The spinless Salpeter equation for two quarks of mass 5 GeV in a Cornell potential with a softened coupling

In the continuum in three dimensions (ħ = c = 1, r in GeV⁻¹), H = 2√(p² + 25) + V(r), with V = −0.6(1 − e^(−4r))/r + 0.16r. Bound the lowest level E for ℓ = 0, 1 and 2. Gaps are relative to the kinetic energy, without the rest mass.

Bounds are rounded outwards (lower ones down, upper ones up). Gaps and other percentages come from the printed numbers.

Two local substitutes for the root give lower bounds. One is Herbst's inequality, which in the sector ℓ is |p| ≥ C/r with C = 2Γ(ℓ/2 + 1)²/Γ(ℓ/2 + ½)². It's applied after √(p² + 25) ≥ s|p| + 5√(1 − s²) for any s in [0, 1]. The other uses that the square root is operator monotone: for any φ(r), 25 + p² ≥ M = 25 + φ′ + (2ℓ + 2)φ/r − φ², so H ≥ V + 2√M if M ≥ 0. From above, the root lies below each tangent (25 + p² + μ²)/(2μ), which gives a Schrödinger operator, and Ritz's method can take it exactly in momentum space. All bounds are proved in interval arithmetic. Brackets show the gap to the best bound on the other side.

For ℓ = 0, where the kinetic energy is about 0.366 (uncertified):
- With C = 2/π and s = 0.28, V + 0.56C/r ≥ −0.2488, with its minimum at r ≈ 0.45, and the mass adds about 9.6000, so E ≥ 9.351 (131%).
- φ = 2.085r/(0.5 + r) gives M = 25 + 6.255/(0.5 + r) − 2.085r/(0.5 + r)² − 4.347225r²/(0.5 + r)² and E ≥ 9.820 (3.0%), tightest at r ≈ 0.16 and 1.5.
- φ = 2.24r/(0.5 + r) − 0.202r e^(−0.5r) gives M = 25 + 6.72/(0.5 + r) − 0.606e^(−0.5r) + 0.101r e^(−0.5r) − 2.24r/(0.5 + r)² − 5.0176r²/(0.5 + r)² + 0.90496r²e^(−0.5r)/(0.5 + r) − 0.040804r²e^(−r) and E ≥ 9.8271 (1.1%), tightest at r ≈ 0.36 and 1.2.
- The best φ solves a Klein–Gordon problem: a validated node count shows 25 + p² ≥ max(9.83057 − V, 0)²/4, so E ≥ 9.83057 (0.11%).
- The nonrelativistic tangent μ = 5 adds 10 to the level of p²/5 + V, at most −0.155682, so E ≤ 9.84432 (3.8%).
- The tangent μ = 5.18 adds about 10.006255 to the level of p²/5.18 + V, at most −0.168125, so E ≤ 9.83813 (2.1%).
- The radial function e^(−1.4r) has ⟨V⟩ = −5322/10115 ≈ −0.526149 and ⟨p²⟩ = 1.96, so Jensen's inequality would put its kinetic term below 10.384604. Its momentum density, ∝ p²/(p² + 1.96)⁴, gives about 10.369463, so E ≤ 9.84332 (3.5%).
- Polynomials of 4, 6 and 8 terms times e^(−3r) give E ≤ 9.8312772, 9.8309873 and 9.8309872 (1.7 s).
So 9.83057 ≤ E ≤ 9.8309872, a gap of 0.11%. The last Ritz step gained under 0.1% of that.

For ℓ = 1, where the kinetic energy is about 0.336 (uncertified):
- With C = π/2 and s = 0.26, V + 0.52C/r ≥ 0.3766, with its minimum at r ≈ 1.2, and the mass adds about 9.6561, so E ≥ 10.032 (63%).
- φ = 1.6r/(0.5 + r) gives M = 25 + 8/(0.5 + r) − 1.6r/(0.5 + r)² − 2.56r²/(0.5 + r)² and E ≥ 10.223 (6.4%), tightest at r ≈ 1.7.
- φ = 1.83r/(0.5 + r) − 0.477r e^(−r) gives M = 25 + 9.15/(0.5 + r) − 1.83r/(0.5 + r)² − 3.3489r²/(0.5 + r)² − 2.385e^(−r) + 0.477r e^(−r) + 1.74582r²e^(−r)/(0.5 + r) − 0.227529r²e^(−2r) and E ≥ 10.2373 (2.2%), tightest at r ≈ 0.40 and 2.1.
- The best φ gives E ≥ 10.244454 (0.028%).
- The nonrelativistic tangent μ = 5 adds 10 to the level of p²/5 + V, at most 0.2533056, so E ≤ 10.253306 (2.6%).
- The tangent μ = 5.17 adds about 10.0055899 to the level of p²/5.17 + V, at most 0.2423628, so E ≤ 10.247953 (1.0%).
- The radial function r e^(−1.3r) has ⟨V⟩ ≈ −0.0729152 and ⟨p²⟩ = 1.69, so Jensen's inequality would put its kinetic term below 10.3324731. Its momentum density, ∝ p⁴/(p² + 1.69)⁶, gives about 10.3266617, so E ≤ 10.253747 (2.8%).
- Polynomials of 4, 6 and 8 terms times r e^(−2.5r) give E ≤ 10.24459244, 10.24454928 and 10.24454831 (2.1 s).
So 10.244454 ≤ E ≤ 10.24454831, a gap of 0.028%. The last Ritz step gained 1.0% of that.

For ℓ = 2, where the kinetic energy is about 0.342 (uncertified):
- With C = 8/π and s = 0.25, V + 0.5C/r ≥ 0.6564, with its minimum at r ≈ 2.1, and the mass adds about 9.6825, so E ≥ 10.338 (44%).
- φ = 1.4r/(0.2 + r) gives M = 25 + 9.8/(0.2 + r) − 1.4r/(0.2 + r)² − 1.96r²/(0.2 + r)² and E ≥ 10.449 (12%), tightest at r ≈ 2.4.
- φ = 0.76r/(0.2 + r) + 2.431r/√(100 + r²) gives M = 25 + 5.32/(0.2 + r) + 17.017/√(100 + r²) − 0.76r/(0.2 + r)² − 0.5776r²/(0.2 + r)² − 3.69512r²/((0.2 + r)√(100 + r²)) − 5.909761r²/(100 + r²) − 2.431r²/(100 + r²)^(3/2) and E ≥ 10.48913 (0.17%), tightest at r ≈ 2.0.
- The best φ gives E ≥ 10.489679 (0.011%).
- The nonrelativistic tangent μ = 5 adds 10 to the level of p²/5 + V, at most 0.4975451, so E ≤ 10.497546 (2.3%).
- The tangent μ = 5.17 adds about 10.0055899 to the level of p²/5.17 + V, at most 0.4863542, so E ≤ 10.491945 (0.66%).
- The radial function r² e^(−1.3r) has ⟨V⟩ ≈ 0.1717410 and ⟨p²⟩ = 1.69, so Jensen's inequality would put its kinetic term below 10.3324731. Its momentum density, ∝ p⁶/(p² + 1.69)⁸, gives about 10.3287008, so E ≤ 10.500442 (3.1%).
- Polynomials of 4, 6 and 8 terms times r² e^(−2r) give E ≤ 10.4899046, 10.4897205 and 10.4897179 (2.0 s).
So 10.489679 ≤ E ≤ 10.4897179, a gap of 0.011%. The last Ritz step gained 6.7% of that.

The step from ℓ = 0 to ℓ = 1 is therefore between 0.41346 and 0.41398 GeV.